Bounds from concavity in the Hubbard model with correlated hopping on a chain with four-rings, hexagons and four sites per cell at n = 1

Spin-½ electrons move on an infinite one-dimensional lattice with sites A, B, C and D in each cell. Each cell's bonds, with the far end's cell offset in brackets, are of four types:
  α: A–B, B–D(1)
  β: A–C, D–C(1)
  γ: A–D
  δ: B–B(1)
Coordination numbers are 3 for A and D, 4 for B, and 2 for C.

  H = Σ_bonds [−t T_ij + κ(X_ij + X_ji)] + Σ_sites U d_i,

with T_ij = Σ_σ (c†_iσ c_jσ + h.c.), n_i = n_i↑ + n_i↓, d_i = n_i↑ n_i↓ and X_ij = Σ_σ (c†_iσ c_jσ + h.c.) n_i,−σ. Here t = 1, κ = 0.2 and U = 6. There is n = 1 electron per site, and e is the ground-state energy per site. What do energy bounds at other values of U prove about w = ⟨∂H/∂U⟩ per site, in any ground state at U = 6?

Bounds on e and w are rounded outwards (lower ones down, upper ones up). Gaps come from the printed numbers.

Here w = 0.5⟨d_i on A and D⟩ + 0.25⟨d_i on B⟩ + 0.25⟨d_i on C⟩, averaged over equivalent terms. The ground state at U = 6 is a trial state at any other U, so e(U) ≤ e(6) + (U − 6)w. A lower bound at a larger U therefore limits w from below, and one at a smaller U from above.

Lower bounds come from Anderson's argument. In a symmetry-averaged state equivalent terms have equal means, so one cell of H − μ Σ n_i has the same mean as any cluster operator h with the same total coefficient for each type of term. That mean is at least the lowest level of h over all particle numbers, or the sum of these if several clusters share h. The equivalent sites are A ~ D. The coefficients are optimized on the sites A0 B0 C0 D0 (I) and A0 B0 B1 D1 (II), and then on B0 A1 B1 D1 A2 B2 C2 D2, there with T_ij and S_i·S_j allowed on further pairs (S_i the spin at i), in 7 s a point. Sites are named by position, so B1 is site B of cell 1. Upper bounds are from matrix-product states of bond dimension up to 56. The gap between the two is given relative to the energy that the upper bound gains over uncorrelated sites, filled at random so as to minimize just the on-site terms. These have energy 0.

At U = 6, with sites numbered from 1 as listed, the coefficients on four sites, at μ = 3.46, round to
  h on I = −0.99 T_12 − 2 T_13 − T_14 + 0.19 X_12 + 0.1 X_21 + 0.4 X_13 + 0.4 X_31 + 0.26 X_14 + 0.14 X_41 + 11.89 d_1 + 0.08 d_4 − 0.05 d_2 + 6 d_3 − 6.75 n_1 − 0.09 n_4 − 0.01 n_2 − 3.46 n_3.
  h on II = −1.01(T_12 + T_24)/2 − T_23 + 0.21(X_12 + X_42)/2 + 0.3(X_21 + X_24)/2 + 0.27 X_23 + 0.13 X_32 + 0.03(d_1 + d_4)/2 + 4.83 d_2 + 1.22 d_3 − 0.08(n_1 + n_4)/2 − 2.85 n_2 − 0.6 n_3.
With 0, 1, 2, … electrons the lowest levels are about 0.00, −7.90, −11.58, −11.744, −11.749, −11.753, −11.62, −8.44, −2.70 on I; 0.00, −3.37, −4.403, −4.433, −4.434, −4.431, −4.38, −3.24, −0.98 on II. The proved minima give e ≥ [−11.7527 − 4.4342 + 3.46 × 4]/4 ≥ −0.587. A separate certificate, not shown, has less rounded coefficients, and its own minima over all particle numbers give −0.586.

At U = 12, the coefficients on four sites, at μ = 6.34, round to
  h on I = −0.95 T_12 − 2 T_13 − T_14 + 0.1 X_12 + 0.11 X_21 + 0.4 X_13 + 0.4 X_31 + 0.21 X_14 + 0.19 X_41 + 23.5 d_1 + 0.43 d_4 − 0.08 d_2 + 12 d_3 − 12.27 n_1 − 0.3 n_4 + 0.02 n_2 − 6.34 n_3.
  h on II = −1.05(T_12 + T_24)/2 − T_23 + 0.3(X_12 + X_42)/2 + 0.29(X_21 + X_24)/2 + 0.24 X_23 + 0.16 X_32 + 0.07(d_1 + d_4)/2 + 9.94 d_2 + 2.14 d_3 − 0.11(n_1 + n_4)/2 − 5.37 n_2 − 0.99 n_3.
The levels are about 0.00, −13.02, −19.34, −19.652, −19.652, −19.658, −19.47, −13.48, −1.93 on I; 0.00, −5.68, −6.91, −6.958, −6.977, −6.976, −6.947, −5.48, −0.79 on II. The proved minima give e ≥ [−19.6584 − 6.9773 + 6.34 × 4]/4 ≥ −0.319. A separate certificate with less rounded coefficients gives −0.318.

The table's other lower bounds, including all those on 8 sites, come from separate certificates that are not shown. Unless stated otherwise, what follows uses the better lower bound in each row.
U | lower bound, 4 sites | lower bound, 8 sites | upper bound | gap
0 | −1.474 | −1.291 | – | –
1.5 | −1.149 | −0.955 | – | –
3 | −0.902 | −0.699 | −0.652 | 7.2%
4.5 | −0.719 | −0.527 | – | –
6 | −0.586 | −0.414 | −0.369 | 12%
9 | −0.416 | −0.284 | – | –
12 | −0.318 | −0.214 | −0.192 | 11%
18 | −0.213 | −0.142 | – | –
24 | −0.159 | −0.106 | – | –

The chords from U = 6 are:
  to 0: w ≤ (−0.369 + 1.291)/6 ≤ 0.154
  to 1.5: w ≤ (−0.369 + 0.955)/4.5 ≤ 0.131
  to 3: w ≤ (−0.369 + 0.699)/3 ≤ 0.110
  to 4.5: w ≤ (−0.369 + 0.527)/1.5 ≤ 0.106
  to 9: w ≥ (−0.284 + 0.369)/3 ≥ 0.028
  to 12: w ≥ (−0.214 + 0.369)/6 ≥ 0.025
  to 18: w ≥ (−0.142 + 0.369)/12 ≥ 0.018
  to 24: w ≥ (−0.106 + 0.369)/18 ≥ 0.014
So 0.028 ≤ w ≤ 0.106, from U = 9 and 4.5. The trial state has 0.056 (uncertified). With four sites the range is 0.013 to 0.174.

At U = 3 the best chords go to 4.5 and 1.5: w ≥ (−0.527 + 0.652)/1.5 ≥ 0.083 and w ≤ (−0.652 + 0.955)/1.5 ≤ 0.202, against 0.144 in the trial state.
At U = 12 the best chords go to 18 and 9: w ≥ (−0.142 + 0.192)/6 ≥ 0.008 and w ≤ (−0.192 + 0.284)/3 ≤ 0.031, against 0.015 in the trial state.
Thus w falls by at least 0.052 from U = 3 to 12. Concavity also fills in the table: e(7.5) is at least the average of −0.414 and −0.284, so at least −0.349, and at most −0.369 + 1.5 × (0.106) ≤ −0.210.